H₄³⁺ as an irregular planar cluster, lowest π state: a lower bound from the local energy, built term by term

An electron moves around these fixed nuclei, with positions (x, y, z) in bohr:
  1: charge 1 at (−0.1, 1, 0)
  2: charge 1 at (−1.5, −0.2, 0)
  3: charge 1 at (0, −0.6, 0)
  4: charge 1 at (1.5, −0.2, 0)
E is the lowest level that is odd in z. In atomic units, without the constant repulsion between the nuclei, H = −∇²/2 + V, where V is the sum over the nuclei of −(charge)/(distance from the nucleus). The lowest such state is χ = z times a positive function, as it has no nodes beyond those that its symmetry forces. Since ∇²χ = 0, ∇²(χf) = χΔf, where Δf = ∇²f + 2∇χ·∇f/χ.
A variational calculation with many Gaussians gives E ≈ −1.2884 (computed). The task is to prove a lower bound without a basis set.

Terms that are alike share a coefficient, and are written as sums:
  Σ is over all the nuclei
  Σ_A is over nucleus 1
  Σ_B is over nucleus 2
  Σ_C is over nucleus 3
  Σ_D is over nucleus 4
  Σ_K is over the pair (2, 3), 1.6 apart
  Σ_L is over the pair (3, 4), 1.6 apart
  Σ_O is over the pair (1, 4), 2.0 apart
  Σ_T is over the triple (1, 2, 3)
  Σ_U is over the triple (1, 3, 4)
Inside a sum, a, b and d are the electron's distances from the first, second and third nucleus. So |∇a| = 1 and Δa = 4/a, and c = ∇a·∇b is the cosine of the angle between the directions to the two nuclei. Also r² = x² + y² + z².

The local energy of φ = χ exp(−S) is
  W = Hφ/φ = V + ΔS/2 − |∇S|²/2.
For any state ψ of this symmetry, integration by parts gives ⟨ψ|H − W|ψ⟩ = ∫|∇ψ − ψ∇φ/φ|²/2 ≥ 0, so E ≥ inf W (Barta's inequality). Here S must be finite inside the region. It may have cusps, but no kink across a surface, which would add a delta function to W. W is concave in the coefficients of S, so optimizing them is a convex problem with one constraint for each configuration, and only a few constraints are active. Adding a multiple of f to S changes W at the rate Δf/2 − ∇S·∇f. It can raise the best bound by at most its coefficient times the sum of these rates, weighted by the active constraints' Lagrange multipliers. Limits are for ε → 0⁺. Where W diverges, the constraint is that its leading coefficient is not negative, and the rates are those of that coefficient. The rates use the printed coefficients. Multipliers and optimized values are only computed. The multipliers add up to 1, apart from those where W diverges, and negligible ones are left out. “Proved” means that W ≥ the bound was verified for all configurations by interval arithmetic on boxes, with 1/r as a coordinate far away, and with each pole bounded through its coefficient. Proved bounds are rounded down, and the gaps and their percentages come from the bounds and E as printed.

Start with S = α Σ_A(a) + β Σ_B(a) + γ Σ_C(a) + δ Σ_D(a), a product of orbitals on all the nuclei. W's poles at the nuclei must not be negative, so α ≥ 1/2, β ≥ 1/2, γ ≥ 1/2 and δ ≥ 1/2. But far away all the ∇a are parallel, so |∇S|² tends to at least 4, and the best bound is only −2. S needs each cusp only near its own nucleus.

Each new term comes from a scan of simple ones, with additive constants sized from the variational calculation. Every candidate in turn is added, with all the coefficients roughly optimized, and one is picked by how close its bound comes to the computed E, with a penalty for a long formula. The other candidates shown are sampled afterwards, favouring those that gain, but leaving out any that beat it or nearly tie. Pairs of the candidates shown are tried too, though some may be skipped. A pair is kept only if it looks clearly better than those tried that include the term picked and have no tiny coefficient. The search also tries dropping a term that it added earlier. These tries are reported only when they are adopted.

Round 1. About 320 candidates are tried for a term ηf, including these:
  f = Σ_U(abd/(a + b + d)²).
  f = Σ_L(a/(a + b)), Δf = Σ_L(4/(a(a + b)) − 2(3 + c)/(a + b)² − 4a/(b(a + b)²) + 4a(1 + c)/(a + b)³).
  f = Σ_D(a²/(2 + a)), Δf = Σ_D(10/(2 + a) − 8a/(2 + a)² + 2a²/(2 + a)³).
  f = ln(Σ(exp(−0.6a))), for which, with m for the sum, ∇m = Σ((−0.6 exp(−0.6a))∇a), Δm = Σ((0.36 − 2.4/a) exp(−0.6a)) and Δf = Δm/m − |∇m|²/m².
  f = Σ_B(ln(10 + a²)), Δf = Σ_B(10/(10 + a²) − 4a²/(10 + a²)²).
With all the coefficients optimized again:
  f | best η | bound
  Σ_U(abd/(a + b + d)²) | 1.8 | −1.442
  Σ_L(a/(a + b)) | no gain (meaning under about 1% of what is left to gain)
  Σ_D(a²/(2 + a)) | −0.049 | −1.918
  ln(Σ(exp(−0.6a))) | −1.2 | −1.314
  Σ_B(ln(10 + a²)) | no gain
Keep ln(Σ(exp(−0.6a))), so that S = α Σ_A(a) + β Σ_B(a) + γ Σ_C(a) + δ Σ_D(a) + η ln(Σ(exp(−0.6a))).
With η = −1.2, δ = 0.144, γ = 0.23, β = 0.153 and α = 0.19, E ≥ −1.316 is proved, which leaves a gap of 0.028 to the computed E.
At the optimum, the active constraints are:
  (1) (−0.04, 0.15, 1.58), 1.7 from nucleus 3: multiplier 0.59
  (2) (0.2, −1.8, 0), 1.2 from nucleus 3: multiplier 0.21
  (3) (−1.1, 1.7, 0), 1.2 from nucleus 1: multiplier 0.15
  (4) (2.3, −0.3, 0), 0.81 from nucleus 4: multiplier 0.04
  (5) (−2.3, −0.2, 0), 0.80 from nucleus 2: multiplier 0.01

Round 2. About 250 candidates are tried for a term ζf, including these:
  f = Σ_K((a − b)⁴), Δf = Σ_K(16(a − b)³/a − 16(a − b)³/b + 24(1 − c)(a − b)²).
  f = Σ_L(b/(5 + a)), Δf = Σ_L(4/(b(5 + a)) − 4b/(a(5 + a)²) − 2c/(5 + a)² + 2b/(5 + a)³).
  f = ln(Σ(1/(20 + a²))), for which, with m for the sum, ∇m = Σ((−2a/(20 + a²)²)∇a), Δm = Σ(8a²/(20 + a²)³ − 10/(20 + a²)²) and Δf = Δm/m − |∇m|²/m².
  f = Σ_T(abd/(a + b + d)³).
  f = Σ_O(ln(a + b)), Δf = Σ_O(4/(a(a + b)) + 4/(b(a + b)) − 2(1 + c)/(a + b)²).
  f = 1/Σ(a), for which, with m for the sum, ∇m = Σ((1)∇a), Δm = Σ(4/a) and Δf = 2|∇m|²/m³ − Δm/m².
With all the coefficients optimized again:
  f | rates at (1), (2), (3), (4), (5) | weighted sum | best ζ | bound
  Σ_K((a − b)⁴) | 0.65, 0.36, 0.38, −4.5, −23 | 0.11 | no gain
  Σ_L(b/(5 + a)) | −0.0026, −0.016, −0.055, 0.14, −0.091 | −0.0085 | −0.28 | −1.3137
  ln(Σ(1/(20 + a²))) | −0.034, −0.0088, 0.0050, 0.038, 0.031 | −0.019 | −1.1 | −1.2960
  Σ_T(abd/(a + b + d)³) | −0.0040, 0.00091, −0.000026, −0.0010, 0.012 | −0.0021 | −0.54 | −1.3142
  Σ_O(ln(a + b)) | −0.049, −0.17, −0.13, −0.011, −0.26 | −0.087 | −0.078 | −1.3100
  1/Σ(a) | 0.016, 0.023, 0.024, 0.026, 0.026 | 0.019 | 0.75 | −1.3010
Keep ln(Σ(1/(20 + a²))), so that S = α Σ_A(a) + β Σ_B(a) + γ Σ_C(a) + δ Σ_D(a) + η ln(Σ(exp(−0.6a))) + ζ ln(Σ(1/(20 + a²))).
With ζ = −1.1, η = −1.3, δ = 0.086, γ = 0.163, β = 0.093 and α = 0.127, E ≥ −1.2963 is proved, which leaves a gap of 0.0079.
At the optimum, the active constraints are:
  (1) (0, 0, 1.3), 1.4 from nucleus 3: multiplier 0.47
  (2) (0, 0.2, 2.7), 2.8 from nuclei 1 and 3: multiplier 0.39
  (3) (0.1, −1.4, 0), 0.81 from nucleus 3: multiplier 0.06
  (4) (−0.2, 1.6, 0), 0.61 from nucleus 1: multiplier 0.05
  (5) (−1.8, −0.2, 0), 0.30 from nucleus 2: multiplier 0.02
  (6) (1.8, −0.2, 0), 0.30 from nucleus 4: multiplier 0.01

Round 3. About 240 candidates are tried for a term κf, including these:
  f = 1/Σ(1/(1 + a)), for which, with m for the sum, ∇m = Σ((−1/(1 + a)²)∇a), Δm = Σ(2/(1 + a)³ − 4/(a(1 + a)²)) and Δf = 2|∇m|²/m³ − Δm/m².
  f = y/√(1 + r²), Δf = 3r²y/((1 + r²)²√(1 + r²)) − 7y/((1 + r²)√(1 + r²)).
  f = x²/√(3 + r²), Δf = −9x²/((3 + r²)√(3 + r²)) + 3r²x²/((3 + r²)²√(3 + r²)) + 2/√(3 + r²).
  f = y/√(3 + r²), Δf = 3r²y/((3 + r²)²√(3 + r²)) − 7y/((3 + r²)√(3 + r²)).
With all the coefficients optimized again:
  f | rates at (1), (2), (3), (4), (5), (6) | weighted sum | best κ | bound
  1/Σ(1/(1 + a)) | 0.0491, −0.152, 0.151, 0.274, 1.05, 1.07 | 0.018 | 0.33 | −1.2939
  y/√(1 + r²) | −0.0091, −0.020, 0.92, −0.75, 0.047, 0.038 | 0.0069 | no gain
  x²/√(3 + r²) | 0.46, 0.31, 0.44, 0.40, −1.8, −1.8 | 0.33 | 0.013 | −1.2933
  y/√(3 + r²) | −0.0069, −0.022, 0.69, −0.63, 0.044, 0.036 | −0.00068 | no gain
Keep x²/√(3 + r²), so that S = α Σ_A(a) + β Σ_B(a) + γ Σ_C(a) + δ Σ_D(a) + η ln(Σ(exp(−0.6a))) + ζ ln(Σ(1/(20 + a²))) + κx²/√(3 + r²).
With κ = 0.012, ζ = −1.1, η = −1.33, δ = 0.084, γ = 0.154, β = 0.092 and α = 0.1218, E ≥ −1.2935 is proved, which leaves a gap of 0.0051.

So far, S = 0.1218 Σ_A(a) + 0.092 Σ_B(a) + 0.154 Σ_C(a) + 0.084 Σ_D(a) − 1.33 ln(Σ(exp(−0.6a))) − 1.1 ln(Σ(1/(20 + a²))) + 0.012x²/√(3 + r²)
gives E ≥ −1.2935. The gap is 0.40% of the binding energy, −E.

The search went further. Those steps are left out, as each gained little or was not proved, but they did lead to a better bound. The best one proved is E ≥ −1.293, which leaves a gap of 0.0046, and comes from
  S = 0.1176 Σ_A(a) + 0.0913 Σ_B(a) + 0.1362 Σ_C(a) + 0.083 Σ_D(a) − 1.334 ln(Σ(exp(−0.6a))) − 1.18 ln(Σ(1/(20 + a²))) + 0.014x²/√(3 + r²) − 0.09 Σ_C(1/(3 + a²)).